How a Zeeman field on O polarizes the rest of FOCl

FOCl lies in the yz plane, with z pointing from O to Cl and F on the +y side. It has F–O = 1.42 Å, O–Cl = 1.71 Å and ∠FOCl = 107°. Ĥ is the Coulomb Hamiltonian of 20 electrons (14 more are frozen) in 12 orbitals: 7a′² 8a′² 9a′² 2a″² 10a′² 11a′² 3a″² 12a′² 13a′² 4a″² of Hartree–Fock (RHF) in cc-pVDZ, and the 2 virtual combinations closest to the STO-3G space. Its rounded integrals define a finite-basis problem, not the continuum one. Energies are in Eh, with totals counted from E(RHF) = −633.587 Eh. The Fock levels are 7a′ −1.679 (74% on F), 8a′ −1.367 (55% on O), 9a′ −1.084 (73% on Cl), 2a″ −0.759 (59% on F), 10a′ −0.746 (65% on F), 11a′ −0.722 (48% on F), 3a″ −0.611, 12a′ −0.596 (41% on O), 13a′ −0.511 (91% on Cl), 4a″ −0.482 (74% on Cl), 14a′ 0.129 (52% on Cl) and 15a′ 0.241 (57% on O). Percentages are uncertified weights of orbitals on atoms and, below, of vectors in excitations i → a of the RHF determinant (only the largest are listed).

ψ is the lowest of 924 ¹A′ states (in Cs), with energy E₀. Let O_b be the valence spin S_z on atom b, in Löwdin-orthogonalized projections of the valence STO-3G functions. Adding −εO_a to Ĥ, where a is O, changes ⟨O_b⟩ by εR_b to first order. Bound R_b, first when b is F. Bounds are rounded outwards. Widths are taken from the printed bounds; other table entries, intermediate steps and diagnostics use unrounded values.

As an exception, the self-response's ratio to the uncoupled one comes from the printed numbers. Its range is rounded outwards.

R_b = 2⟨f|K⁻¹|g⟩, where K = Ĥ − E₀, and f and g are O_aψ and O_bψ, both triplets. An untimed diagonalization, then verified, supplies ψ and the gap in K ⪰ Δ for each symmetry in which f has a part:
symmetry | states | lowest state | Δ | f consists of | ‖f‖ | ‖g‖ | ⟨f, g⟩
³A′ | 1092 | 86% 13a′ → 14a′ | 0.223 | 38% 11a′ → 15a′ and 21% 12a′ → 14a′ | 0.578 | 0.4158 | −0.17

For any x and y, with residuals r = f − Kx and s = g − Ky, J = ⟨f, y⟩ + ⟨x, s⟩ is off by ⟨r|K⁻¹|s⟩. As ‖2K⁻¹ − 1/Δ‖ ≤ 1/Δ, R_b lies in 2J + (⟨r, s⟩ ± ‖r‖‖s‖)/Δ (Barnsley–Robinson). With x = y = 0 this is (−0.1700 ± 0.5780×0.4158)/0.223 ≈ [−1.85, 0.32]. Taking x = f/ω, with f's mean excitation energy ω = 0.419, and y likewise, gives −0.7923 + (−0.08762 ± 0.3900×0.3000)/0.223 ≈ [−1.71, −0.66]. Later rows make J stationary in larger spaces: the span of O_cψ over all atoms c, or excitations of the determinant. Widths are relative to the uncertified R_b = −1.01.
x and y | dimension | ms | 2J | centre shift | ± | R_b | relative width | R_a
x = y = 0 | 0 | 2 | 0 | −0.762 | 1.078 | [−1.85, 0.32] | 215% | [0.00, 3.00]
x ∝ f, y ∝ g | 1 | 3 | −0.792 | −0.393 | 0.525 | [−1.71, −0.66] | 104% | [1.59, 2.96]
span of all O_cψ | 2 | 3 | −0.792 | −0.377 | 0.523 | [−1.70, −0.64] | 105% | [1.59, 2.96]
singles | 14 | 9 | −0.822 | −0.529 | 0.834 | [−2.19, −0.51] | 166% | [1.59, 4.14]
up to doubles | 144 | 8 | −0.856 | −0.469 | 0.724 | [−2.05, −0.60] | 144% | [1.65, 3.99]
up to triples | 606 | 14 | −1.0062 | −0.0092 | 0.0158 | [−1.032, −0.999] | 3.3% | [2.024, 2.069]

For all atoms, beside the uncertified sum over uncoupled RHF orbitals:
b | bonds from O | ⟨f, g⟩ | uncoupled | x ∝ f, y ∝ g | span of all O_cψ | up to triples | first of all the trial spaces to fix the sign
O | 0 | 0.3341 | 0.496 | [1.59, 2.96] | [1.59, 2.96] | [2.024, 2.069] | x ∝ f, y ∝ g
Cl | 1 | −0.1641 | −0.267 | [−1.58, −0.63] | [−1.58, −0.63] | [−1.050, −1.013] | x ∝ f, y ∝ g
F | 1 | −0.1700 | −0.228 | [−1.71, −0.66] | [−1.70, −0.64] | [−1.032, −0.999] | x ∝ f, y ∝ g

The signs provably alternate with the number of bonds. By the best bounds on R_a, the self-response is 4.08 to 4.18 times the uncoupled one.